Intermediate Hamiltonians for a Coulomb potential with an exponential core

In the continuum in three dimensions, H = −½∇² + V(r) in atomic units, with V(r) = −1/r + 2e^(−2r). Bound the lowest level E with ℓ = 0 and with ℓ = 1, by splitting off a solvable Coulomb Hamiltonian H₀ and projecting the rest on N functions. Errors, in brackets, are relative to the binding energy.

Bounds are rounded outwards (lower ones down, upper ones up), and the Sturmians' κ and Z in the safe direction. Errors come from the printed numbers.

Write H = H₀ + W with W > 0. By Cauchy–Schwarz, W ≥ Σ|i⟩(B⁻¹)ᵢⱼ⟨j| for any N functions, where Bᵢⱼ = ⟨i|1/W|j⟩. Bazley takes H₀'s lowest eigenstates, so the levels are bounded below by those of an N×N matrix, but capped at the first level of H₀ that is left out. Ritz's upper bound uses ⟨i|W|j⟩ in place of B⁻¹. Integrals and eigenvalues are enclosed in interval arithmetic, and errors are measured from the middle of a validated node count's interval. The tables give that matrix's lowest eigenvalue, the cap, and the resulting bounds.

For ℓ = 0, −0.3176698 < E < −0.3176697, and the next level is between −0.1016 and −0.1015. The base potential −1.05/r leaves W = 0.05/r + 2e^(−2r). H₀'s levels begin −0.55125, −441/3200 and −49/800, and its first two reduced radial functions are r e^(−21r/20) and (1 − 21r/40)r e^(−21r/40). In the first, ⟨1/W⟩ ≈ 11.47709, whose inverse 0.0871301 replaces ⟨W⟩ = 8856141/27568400 ≈ 0.321242. For N = 2, with normalized functions, B ≈ [[11.4771, −11.6806], [−11.6806, 111.605]] and B⁻¹ ≈ [[0.0975172, 0.0102062], [0.0102062, 0.0100284]].
N | matrix's lowest | cap | lower | Ritz | lower, next level
1 | −0.4641 | −441/3200 | −0.465 (46%) | −0.230 (28%) | −0.138 (36%)
2 | −0.4541 | −49/800 | −0.455 (43%) | −0.276 (13%) | −0.128 (26%)
3 | −0.4511 | −441/12800 | −0.452 (42%) | −0.281 (12%) | −0.127 (25%)
4 | −0.4499 | −0.02205 | −0.450 (42%) | −0.283 (11%) | −0.127 (25%)
6 | −0.4489 | −9/800 | −0.449 (41%) | −0.285 (10%) | −0.127 (25%)

The deeper base −5.7/r, tuned for N = 6, has the levels −16.245, −4.06125 and −1.805. In its lowest state, ⟨1/W⟩ ≈ 0.0525052, whose inverse 19.0457 replaces ⟨W⟩ = 842782677/30076300 ≈ 28.0215. For N = 2, with normalized functions, B ≈ [[0.0525052, −0.0194324], [−0.0194324, 0.214028]] and B⁻¹ ≈ [[19.7080, 1.78936], [1.78936, 4.83475]].
N | matrix's lowest | cap | lower | Ritz | lower, next level
1 | 2.801 | −4.06125 | −4.07 (1180%) | 11.8 (3810%) | −4.07 (3910%)
2 | −0.1201 | −1.805 | −1.81 (470%) | 0.114 (136%) | −1.81 (1680%)
3 | −0.32640 | −1.0153125 | −1.016 (220%) | −0.283 (11%) | −1.016 (900%)
4 | −0.3356 | −0.6498 | −0.650 (105%) | −0.3081 (3.0%) | −0.650 (540%)
6 | −0.3356 | −3249/9800 | −0.336 (5.8%) | −0.3083 (2.9%) | −0.332 (227%)
The cap sets the lower bound on E at N = 1, 2, 3 and 4.

Bound Coulomb states are not complete, but the Sturmians Sₙ, which are r e^(−κr) times Laguerre polynomials orthonormal in the weight 1/r, are. With a base −Z/r, they make H₀ + ½κ² diagonal, with entries κ(n + 1) − Z for n = 0, 1, …. Projecting W on Sₙ/r then proves E ≥ −½κ² if that diagonal plus B⁻¹ is positive, and no omitted entry is negative. Any Z ≥ 1 keeps W positive, and Z is taken about as large as the omitted entries allow. The Ritz column uses its own κ, at which −½κ² is its result. For N = 1, κ = 0.7996 and Z = 1.59 give the entries −0.7904 and 0.0092, and B⁻¹ ≈ 0.790470 lifts the first to 0.000070. For N = 2, κ = 0.79794 and Z = 2.3 give the entries −1.50206, −0.70412 and 0.09382. Then B ≈ [[0.6625319, −0.04765198], [−0.04765198, 0.7140231]], and the sum [[0.0145812, 0.101217], [0.101217, 0.703150]] has determinant 7.9×10⁻⁶.
N | κ | Z | lower | Sturmian Ritz | time
1 | 0.7996 | 1.59 | −0.3197 (0.64%) | −0.306 (3.7%) | 40 ms
2 | 0.79794 | 2.3 | −0.31836 (0.22%) | −0.31711 (0.18%) | 0.1 s
3 | 0.79743 | 3.1 | −0.31795 (0.088%) | −0.31719 (0.15%) | 0.2 s
4 | 0.79722 | 3.9 | −0.31778 (0.035%) | −0.31730 (0.12%) | 0.4 s
6 | 0.797098 | 5.5 | −0.317683 (0.0042%) | −0.317572 (0.031%) | 0.4 s
From below, one Sturmian beats the best result with six bound states.

For ℓ = 1, −0.11837657 < E < −0.11837656, and the next level is between −0.05345 and −0.05344. With the base −1.05/r, H₀'s levels begin −441/3200, −49/800 and −441/12800, and its first two reduced radial functions are r²e^(−21r/40) and (1 − 7r/40)r²e^(−7r/20). In the first, ⟨1/W⟩ ≈ 88.8909, whose inverse 0.0112497 replaces ⟨W⟩ ≈ 0.0227961. For N = 2, with normalized functions, B ≈ [[88.8909, −36.7731], [−36.7731, 236.560]] and B⁻¹ ≈ [[0.0120229, 0.00186895], [0.00186895, 0.00451778]].
N | matrix's lowest | cap | lower | Ritz | lower, next level
1 | −0.12656 | −49/800 | −0.1266 (6.9%) | −0.1150 (2.9%) | −0.0613 (15%)
2 | −0.12584 | −441/12800 | −0.1259 (6.4%) | −0.1161 (1.9%) | −0.0567 (6.1%)
3 | −0.12560 | −0.02205 | −0.1256 (6.1%) | −0.1164 (1.7%) | −0.0564 (5.5%)
4 | −0.12548 | −49/3200 | −0.1255 (6.0%) | −0.1165 (1.6%) | −0.0563 (5.3%)
6 | −0.12538 | −441/51200 | −0.1254 (5.9%) | −0.1166 (1.5%) | −0.0562 (5.2%)

The deeper base −3.8/r, tuned for N = 6, has the levels −1.805, −361/450 and −0.45125. In its lowest state, ⟨1/W⟩ ≈ 0.444486, whose inverse 2.24979 replaces ⟨W⟩ ≈ 2.90144. For N = 2, with normalized functions, B ≈ [[0.4444856, −0.1708132], [−0.1708132, 1.167758]] and B⁻¹ ≈ [[2.38379, 0.348688], [0.348688, 0.907346]].
N | matrix's lowest | cap | lower | Ritz | lower, next level
1 | 0.4448 | −361/450 | −0.803 (578%) | 1.10 (1030%) | −0.803 (1400%)
2 | −0.0796 | −0.45125 | −0.452 (282%) | −0.056 (53%) | −0.452 (746%)
3 | −0.11706 | −0.2888 | −0.289 (144%) | −0.1157 (2.3%) | −0.289 (441%)
4 | −0.1184468 | −361/1800 | −0.201 (70%) | −0.118280 (0.082%) | −0.201 (276%)
6 | −0.1184535 | −361/3200 | −0.118454 (0.065%) | −0.118299 (0.066%) | −0.1129 (111%)
The cap sets the lower bound on E at N = 1, 2, 3 and 4.

With Sturmians, the entries are κ(n + 2) − Z. For N = 1, κ = 0.48739 and Z = 1.46 give the entries −0.48522 and 0.00217, and B⁻¹ ≈ 0.485230 lifts the first to 0.000010. For N = 2, κ = 0.48674 and Z = 1.94 give the entries −0.96652, −0.47978 and 0.00696. Then B ≈ [[1.0334881, −0.034869566], [−0.034869566, 1.0195889]], and the sum [[0.0021948, 0.033130], [0.033130, 0.50214]] has determinant 4.5×10⁻⁶.
N | κ | Z | lower | Sturmian Ritz | time
1 | 0.48739 | 1.46 | −0.11878 (0.34%) | −0.11741 (0.82%) | 60 ms
2 | 0.48674 | 1.94 | −0.118458 (0.069%) | −0.11805 (0.28%) | 90 ms
3 | 0.486616 | 2.4 | −0.118398 (0.018%) | −0.11826 (0.098%) | 0.1 s
4 | 0.486584 | 2.9 | −0.1183820 (0.0046%) | −0.118340 (0.031%) | 0.2 s
6 | 0.4865756 | 3.8 | −0.1183780 (0.0012%) | −0.1183736 (0.0025%) | 0.5 s
From below, three Sturmians beat the best result with six bound states.